Bounds on ground-state correlations in the pair-hopping model on the chain at n = 2/3

Spin-½ electrons move on an infinite one-dimensional lattice. The bonds are j–(j+1). Each site has two bonds.

  H = Σ_bonds [−t T_ij − W P_ij] + Σ_sites U d_i,

with T_ij = Σ_σ (c†_iσ c_jσ + h.c.), n_i = n_i↑ + n_i↓, d_i = n_i↑ n_i↓ and P_ij = c†_i↑ c†_i↓ c_j↓ c_j↑ + h.c. Here t = 1, W = 2 and U = 2. There are n = 2/3 electrons per site, and e is the ground-state energy per site. What can be proved about ⟨d_0⟩ and ⟨T_01⟩ and about other local means, in any ground state averaged over the translations and point symmetries of H?

Bounds and proved ranges are rounded outwards (lower ends down, upper ends up), and a tiny safety margin can shift even round values. Percentages and ratios come from the printed numbers.

Averaging also over spin rotations changes none of the means bounded here. The state's expectation values (moments) have the given density, and obey four more kinds of constraint. Minimizing and maximizing a mean over all symmetric moments that do so is a semidefinite program, whose dual certifies the range.

Positivity: ⟨O†O⟩ ≥ 0 for every O on one bond, and for all linear combinations of the following. Operators are taken from windows: those of radius 0 to 7, counted in bonds, around the site 0 hold 1, 3, 5, 7, 9, 11, 13 and 15 sites. The largest supplies c_i; b_i. That of radius 6 supplies S_i; {n_i, n_i²}; c_i c_i; c†_i c_j; c_i c_j; ñ_i c_j; S_i c_j; c†_i c_j c_j; S_i S_j. Here a pair i, j is a bond; ñ_i = n_i − 1; b_iσ = (2n_i,−σ − 1)c_iσ; S is the spin. Adjoints and all spin components are included. These involve 670 moments and give e ≥ −1.2940.

Energy: a ground state lies below every trial state. Uncorrelated sites, filled at random so as to minimize just the on-site terms, have energy 0. A BCS state (on-site pair amplitudes up to 0.07) gives e ≤ −1.1855. Matrix-product states of bond dimension 16, 40 and 100 give e ≤ −1.2148, −1.2206 and −1.2212. So the moments' energy is held below −1.2212.

Stationarity: ⟨[H, O]⟩ = 0 for every number-conserving O. A search among O of low degree gave three independent equations with no new moments, raising the bound to −1.2895.

Stability: the state is a ground state of H − μN for some chemical potential μ, so ⟨O†[H − μN, O]⟩ ≥ 0. This is imposed for linear combinations of one-site operators from the window of radius 6. Since μ is unknown, they have to conserve N. For Hermitian O it is the sum rule ⟨[O, [H, O]]⟩ ≥ 0, and with X_ij = Σ_σ (c†_iσ c_jσ + h.c.) n_i,−σ:
  O = n_0 gives 2⟨T_01⟩ + 16⟨P_01⟩ ≥ 0;
  O = d_0 gives 4⟨P_01⟩ + 2⟨X_01⟩ ≥ 0;
  O = Sᶻ_0 gives 0.5⟨T_01⟩ ≥ 0.

The table has the proved ranges as constraints are added, and then as some are weakened again.
constraints | ⟨d_0⟩ | ⟨T_01⟩ | seconds
single bonds and energy | 0.028 to 0.317 | 0.588 to 1.334 | <0.1
positivity and energy | 0.100 to 0.252 | 0.814 to 1.109 | 6
+ stationarity | 0.118 to 0.218 | 0.865 to 1.104 | 5
+ stability | 0.118 to 0.218 | 0.865 to 1.104 | 5
all four, with the mean-field ceiling −1.1855 | 0.104 to 0.226 | 0.815 to 1.107 | 5
no energy ceiling | 0.000 to 0.334 | −0.001 to 1.107 | 4
no energy ceiling and no stability | 0.000 to 0.334 | −1.107 to 1.107 | 4
For ⟨d_0⟩, stationarity narrows the range by 34%. With no ceiling it is 3.3 times as wide. For ⟨T_01⟩, stationarity narrows the range by 19%. With no ceiling it is 4.6 times as wide, and there stability cuts 50% of the range.

With all constraints, the proved ranges are these, beside uncertified values.
mean | bonds apart | proved range | best trial state | mean field
⟨d_0⟩ | 0 | 0.118 to 0.218 | 0.156 | 0.116
⟨T_01⟩ | 1 | 0.865 to 1.104 | 1.058 | 1.098
⟨T_02⟩ | 2 | 0.147 to 0.581 | 0.497 | 0.543
⟨T_03⟩ | 3 | −0.279 to 0.211 | −0.005 | −0.001
⟨T_04⟩ | 4 | −0.393 to 0.200 | −0.227 | −0.264
⟨S_0·S_1⟩ | 1 | −0.135 to −0.067 | −0.102 | −0.114
⟨S_0·S_2⟩ | 2 | −0.095 to 0.047 | −0.019 | −0.028
⟨S_0·S_3⟩ | 3 | −0.104 to 0.106 | −0.002 | −0.002
⟨S_0·S_4⟩ | 4 | −0.112 to 0.109 | −0.004 | −0.007
⟨n_0 n_1⟩ | 1 | 0.149 to 0.339 | 0.266 | 0.295
⟨n_0 n_2⟩ | 2 | 0.185 to 0.561 | 0.389 | 0.408
⟨n_0 n_3⟩ | 3 | 0.175 to 0.743 | 0.453 | 0.446
⟨n_0 n_4⟩ | 4 | 0.125 to 0.744 | 0.431 | 0.436
⟨P_01⟩ | 1 | 0.181 to 0.392 | 0.237 | 0.160
⟨P_02⟩ | 2 | 0.045 to 0.362 | 0.115 | 0.046
⟨P_03⟩ | 3 | −0.094 to 0.351 | 0.055 | 0.009

The sign of the spin correlation is antiferromagnetic for ⟨S_0·S_1⟩, and left open for ⟨S_0·S_2⟩, ⟨S_0·S_3⟩ and ⟨S_0·S_4⟩. The ranges exclude the mean-field value of ⟨d_0⟩ and ⟨P_01⟩. The energy itself is known to 5.6% of the 1.2212 gained over the uncorrelated sites: −1.2895 ≤ e ≤ −1.2212.